Moment bounds for two spin-1 ions bridged by a radical ligand

The cluster has five orbitals and five electrons, with model parameters in eV:
- ions A and B: orbitals d₁ and d₂ at ε = −8.5; U = 6, J = 1
- ligand L: orbital π at ε = −0.5; U = 3
Each atom has Σ εᵢnᵢ + U Σ nᵢ↑nᵢ↓, plus Kanamori's (U − 5J/2)nᵢnⱼ − 2J Sᵢ·Sⱼ + J(c†ᵢ↑c†ᵢ↓cⱼ↓cⱼ↑ + h.c.) for each pair of its orbitals. The hopping −t Σσ (c†ᵢσ cⱼσ + h.c.) has t = 0.2 for A(d₁)–L(π) and B(d₁)–L(π); t = 0.1 for A(d₁)–B(d₁).

E(S) is this finite model's lowest energy with total spin S, measured from −28.5 eV, the rounded minimum without hopping. Do high-degree operators on single atoms or bilinears between atoms give the better lower bound?

Bounds are rounded outwards (lower ones down, upper ones up, after a tiny safety margin that can shift even round values). Gaps and percentages come from the printed numbers, and those marked ≤ are rounded up.

Writing n(s) for n electrons with spin s, the interacting atoms have these lowest energies at and near their fillings:
- A and B: 1(1/2) at −8.5; 2(0) at −12; 2(1) at −14; 3(1/2) at −12.5
- L: 0(0) at 0; 1(1/2) at −0.5; 2(0) at 2

Without hopping, a lowest state has 2(1) on A, 1(1/2) on L and 2(1) on B, at −14 − 0.5 − 14. With it, numerical eigenvectors give E(1/2) ≤ −0.05270, E(3/2) ≤ −0.06378 and E(5/2) ≤ 0.0001. For certified lower bounds we minimize ⟨H⟩ over symmetric moments that make ⟨X†Y⟩ positive semidefinite for X and Y in one list for the whole cluster, in a state annihilated by Σnᵢ − 5, by the total Sᶻ − S and S⁺, and by operators that lead to an impossible sector. The list always has 1, c, c† and the bilinears within each atom.

One route adds the bilinears between atoms, which gives the D, Q and G conditions. The other makes each interacting atom's density matrix positive, and adds the spin-½ parts of its cubic operators c†cc and quintic ones c†c†ccc, with adjoints, in which just one orbital, a hopping one, appears an odd number of times. For example, with A's orbitals numbered in order, the commutator of c₁↑ with that atom's energy is −8.5c₁↑ + 6n₁↓c₁↑ + 3n₂↑c₁↑ + 4n₂↓c₁↑ − S⁻₂c₁↓ + c†₁↓c₂↓c₂↑. Spin dressing adds Sᶻc↑ + S⁻c↓, with an ion's spin and another atom's hopping electron.

constraints | moments for each S | seconds | E(1/2) ≥ | E(3/2) ≥ | gap/|E(3/2)|
atomic density matrices | 52, 52 | 0.1 | −0.566 | −0.435 | 582%
those + cubic | 98, 98 | 0.3 | −0.0830 | −0.0660 | 3.5%
those + cubic + quintic | 174, 174 | 0.5 | −0.0818 | −0.0659 | 3.3%
DQG | 91, 91 | 0.2 | −0.0655 | −0.06379 | ≤0.02%
DQG + atomic density matrices | 96, 96 | 0.2 | −0.0650 | −0.06379 | ≤0.02%
both routes | 200, 200 | 0.5 | −0.0608 | −0.06379 | ≤0.02%
both + spin dressing | 248, 248 | 0.8 | −0.0540 | −0.06379 | ≤0.02%

For the quartet, which hopping takes down to −0.0638 eV, DQG ends within 0.01 meV, while the atomic route leaves 2.12 meV. The trial states put the doublet 11.08 meV above the quartet, and the table proves at least 9.78 meV. These are some uncertified optimal moments for S = 3/2, each rounded on its own, where a hop is Σσ (c†c + h.c.).

mean of | first row | with cubic | DQG | last row | trial state, symmetrized
electrons in A(d₁) | 1.000 | 1.012 | 1.012 | 1.012 | 1.012
electrons in A(d₂) | 1.000 | 1.000 | 1.000 | 1.000 | 1.000
electrons in L(π) | 1.000 | 0.976 | 0.976 | 0.976 | 0.976
spin squared on A | 1.986 | 1.982 | 1.983 | 1.983 | 1.983
hop A(d₁)–L(π) | 1.157 | 0.317 | 0.313 | 0.313 | 0.313
hop A(d₁)–B(d₁) | 0.000 | 0.055 | 0.024 | 0.024 | 0.024
spin product of A and B | 0.347 | 0.852 | 0.986 | 0.986 | 0.986

Scaling every hopping changes the comparison as follows, leaving out rows with a trial energy above −0.005 eV.

S | factor | E(S) ≤ | with cubic | gap | DQG | gap
1/2 | 0.5 | −0.0132 | −0.0207 | 57% | −0.0167 | 27%
1/2 | 2 | −0.2056 | −0.321 | 56% | −0.2472 | 20%
1/2 | 4 | −0.7510 | −1.091 | 45% | −0.8472 | 13%
3/2 | 0.5 | −0.015855 | −0.01632 | 2.9% | −0.015856 | ≤0.01%
3/2 | 2 | −0.25111 | −0.2584 | 2.9% | −0.25112 | ≤0.01%
3/2 | 4 | −0.89955 | −0.9228 | 2.6% | −0.89956 | ≤0.01%